A quantum dot of 20 unit cubes in three layers

Layer 1:
· · · ·
A B · ·
C D · ·

Layer 2:
· E F G
· H I J
K L M N

Layer 3:
· O P ·
· Q R ·
· S T ·

Layers are stacked along z, with x to the right and y up the page. Bound the lowest eigenvalue λ of the continuum −∇² in the union of A to T, with ψ = 0 on its surface. Where is the coarse lower bound's slack?

Bounds are rounded outwards (lower ones down, upper ones up). Gaps come from the printed bounds.

Enlarging the dot lowers λ, so the enclosing 4×3×3 box gives λ ≥ π²(1/16 + 1/9 + 1/9) ≥ 2.810. The ball of the same volume 20, with a radius just under 1.6839, lies lower too (Faber–Krahn), so λ ≥ π²/1.6839² ≥ 3.480. Along a wall-to-wall chord of length ℓ, the kinetic energy is at least π²/ℓ² per unit probability. Summed over the axis-parallel chords through a point, 1/ℓ² is 1/16 + 1/9 + 1/9 = 41/144 in L; 1/9 + 1/9 + 1/9 = 1/3 in H; 1/16 + 1/9 + 1/4 = 61/144 in M; 1/9 + 1/9 + 1/4 = 17/36 in E, F, I, Q and S; 1/9 + 1/4 + 1/4 = 11/18 in B, D, O, P, R and T; 1/4 + 1/4 + 1/4 = 3/4 in C; and no less in A, G, J, K and N. So λ ≥ 41π²/144 ≥ 2.810.

A plane section, which costs at least its own lowest level (certified separately), can replace two of the chords. Each cube then pays for its section and for the chord normal to it.

normal | sections and their lower bounds | a cheapest cube | λ ≥
x | BDEHLOQS 2.72; FIMPRT 3.56; ACK 9.58; GJN 10.96 | L: 2.72 + π²/16 | 3.33
y | CDKLMNST 3.60; ABHIJQR 4.45; EFGOP 4.69 | L: 3.60 + π²/9 | 4.69
z | EFGHIJKLMN 2.17; OPQRST 3.56; ABCD 4.93 | H: 2.17 + π²/9 | 3.26

The inscribed 2×3×2 box EFHILMOPQRST gives λ ≤ 11π²/18 ≤ 6.032. A better trial state mixes the normalized ground states of four boxes, each extended by zero: u₁ on EFHILMOPQRST (2×3×2, level 6.032), u₂ on EFGHIJLMN (3×3×1, level 12.07), u₃ on BDHLQS (1×2×3, level 13.44) and u₄ on CDKL (2×1×2, level 14.81). Where they overlap, (∫uᵢuⱼ, ∫∇uᵢ·∇uⱼ) is (0.486, 2.27) for u₁u₂; (0.394, 1.84) for u₁u₃; (0.0362, −0.139) for u₁u₄; (0.207, 0.684) for u₂u₃; (0.0400, 0.00308) for u₂u₄; (0.291, 1.77) for u₃u₄. These are rounded to the safe side, and ψ = 20u₁ + 2u₂ + u₃ + u₄ has ∫ψ² ≥ 463.658 and ∫|∇ψ|² ≤ 2745.25832, so λ ≤ 5.921.

Hersch's method gives each shared face its own number p, and adds p∫ψ² over that face to the energy on one side and −p∫ψ² on the other, which changes nothing in total. Each cube then separates into intervals with these Robin coefficients at their ends (∞ at walls), and λ is at least the lowest cube's level. The table gives each interval's two coefficients and its ground state, with rounded constants and coordinates measured within the cube, and adds up the exact levels, each rounded down.

cube | x ends: ground state | y | z | level ≥
A | (∞, −2.3): sinh(2.25x) | (−0.8, ∞): sin(0.759(1−y)) | (∞, ∞): sin(πz) | −5.06 + 0.57 + 9.86 = 5.37
B | (2.3, ∞): sin(2.35(1−x)) | (0.2, ∞): sin(1.69(1−y)) | (∞, −1.8): sinh(1.68z) | 5.50 + 2.85 − 2.82 = 5.53
C | (∞, −1.3): sinh(0.978x) | (∞, 0.8): sin(1.96y) | (∞, 0): sin(πz/2) | −0.96 + 3.83 + 2.46 = 5.33
D | (1.3, ∞): sin(2.12(1−x)) | (∞, −0.2): sin(1.43y) | (∞, −1.4): sinh(1.14z) | 4.49 + 2.05 − 1.31 = 5.23
E | (∞, 0): sin(πx/2) | (−0.9, ∞): sin(0.542(1−y)) | (∞, 0.1): sin(1.63z) | 2.46 + 0.29 + 2.66 = 5.41
F | (0, 2.4): cos(1.13x) | (−0.7, ∞): sin(0.921(1−y)) | (∞, 0.4): sin(1.79z) | 1.27 + 0.84 + 3.20 = 5.31
G | (−2.4, ∞): sinh(2.36(1−x)) | (−0.6, ∞): sin(1.05(1−y)) | (∞, ∞): sin(πz) | −5.56 + 1.10 + 9.86 = 5.40
H | (∞, 0.3): sin(1.74x) | (0.3, 0.9): cos(1.01y − 0.29) | (1.8, 0.1): sin(1.11z + 0.55) | 3.03 + 1.02 + 1.22 = 5.27
I | (−0.3, 2.4): sin(0.891(1−x) + 0.36) | (0.5, 0.7): cos(1.04y − 0.45) | (∞, 0.5): sin(1.84z) | 0.79 + 1.08 + 3.37 = 5.24
J | (−2.4, ∞): sinh(2.36(1−x)) | (0.6, 0.6): cos(1.04y − 0.52) | (∞, ∞): sin(πz) | −5.56 + 1.08 + 9.86 = 5.38
K | (∞, −2.6): sinh(2.57x) | (∞, ∞): sin(πy) | (0, ∞): cos(πz/2) | −6.61 + 9.86 + 2.46 = 5.71
L | (2.6, 0.4): sin(1.37x + 0.48) | (∞, −0.3): sin(1.35y) | (1.4, 0.5): cos(1.23z − 0.85) | 1.87 + 1.82 + 1.52 = 5.21
M | (−0.4, 2.4): sin(0.783(1−x) + 0.32) | (∞, −0.5): sin(1.17y) | (∞, 0.5): sin(1.84z) | 0.61 + 1.35 + 3.37 = 5.33
N | (−2.4, ∞): sinh(2.36(1−x)) | (∞, −0.6): sin(1.05y) | (∞, ∞): sin(πz) | −5.56 + 1.10 + 9.86 = 5.40
O | (∞, −0.2): sin(1.43x) | (−0.6, ∞): sin(1.05(1−y)) | (−0.1, ∞): sin(1.50(1−z)) | 2.05 + 1.10 + 2.26 = 5.41
P | (0.2, ∞): sin(1.69(1−x)) | (−0.7, ∞): sin(0.921(1−y)) | (−0.4, ∞): sin(1.26(1−z)) | 2.85 + 0.84 + 1.59 = 5.28
Q | (∞, −0.2): sin(1.43x) | (0.4, 0.6): cos(0.956y − 0.40) | (−0.1, ∞): sin(1.50(1−z)) | 2.05 + 0.91 + 2.26 = 5.22
R | (0.2, ∞): sin(1.69(1−x)) | (0.5, 0.7): cos(1.04y − 0.45) | (−0.5, ∞): sin(1.17(1−z)) | 2.85 + 1.08 + 1.35 = 5.28
S | (∞, −0.1): sin(1.50x) | (∞, −0.4): sin(1.26y) | (−0.5, ∞): sin(1.17(1−z)) | 2.26 + 1.59 + 1.35 = 5.20
T | (0.1, ∞): sin(1.63(1−x)) | (∞, −0.5): sin(1.17y) | (−0.5, ∞): sin(1.17(1−z)) | 2.66 + 1.35 + 1.35 = 5.36

Hence λ ≥ 5.20, set by S, which beats the planes' 4.69. Subdividing tightens this. Each row below uses the optimal p on its grid for the lower bound, and Rayleigh–Ritz with piecewise triquadratic functions for the upper one. Graded parts grow as 1:3:5 from both ends.

parts per side | numbers p | functions | lower | upper | gap/upper | time
1 | 33 | 71 | 5.29 | 5.70 | 7.2% | 20 ms
2 equal | 372 | 887 | 5.43 | 5.64 | 3.7% | 80 ms
4 equal | 3408 | 8591 | 5.521 | 5.613 | 1.6% | 1.3 s
4 graded | 3408 | 8591 | 5.544 | 5.607 | 1.1% | 1.4 s
6 graded | 11988 | 30791 | 5.571 | 5.603 | 0.57% | 17 s

With undivided cubes, the best p makes all 20 levels equal, and their Lagrange multipliers act as probabilities. On the best trial state the 20 inequalities have a total slack of 5.603 − 5.29 ≈ 0.31. The shares, uncertified, are:

cube | multiplier | trial probability | slack
I | 17.5% | 17.4% | 15.6%
H | 17.1% | 16.3% | 29.9%
R | 11.9% | 13.2% | 2.7%
Q | 10.5% | 12.3% | 0.4%
L | 8.7% | 6.9% | 23.6%
M | 6.1% | 6.1% | 5.4%
F | 4.8% | 5.1% | 4.9%
T | 4.1% | 4.5% | 0.9%
S | 3.9% | 4.4% | 0.5%
E | 3.5% | 4.1% | 0.7%
P | 3.5% | 4.0% | 0.7%
O | 3.1% | 3.7% | 0.1%
J | 0.8% | 0.5% | 2.0%
B | 1.5% | 0.5% | 6.4%
D | 1.3% | 0.4% | 2.5%
N | 0.3% | 0.2% | 0.7%
G | 0.3% | 0.2% | 0.6%
K | 0.4% | 0.1% | 1.7%
the other two together | 0.7% | 0.1% | 0.7%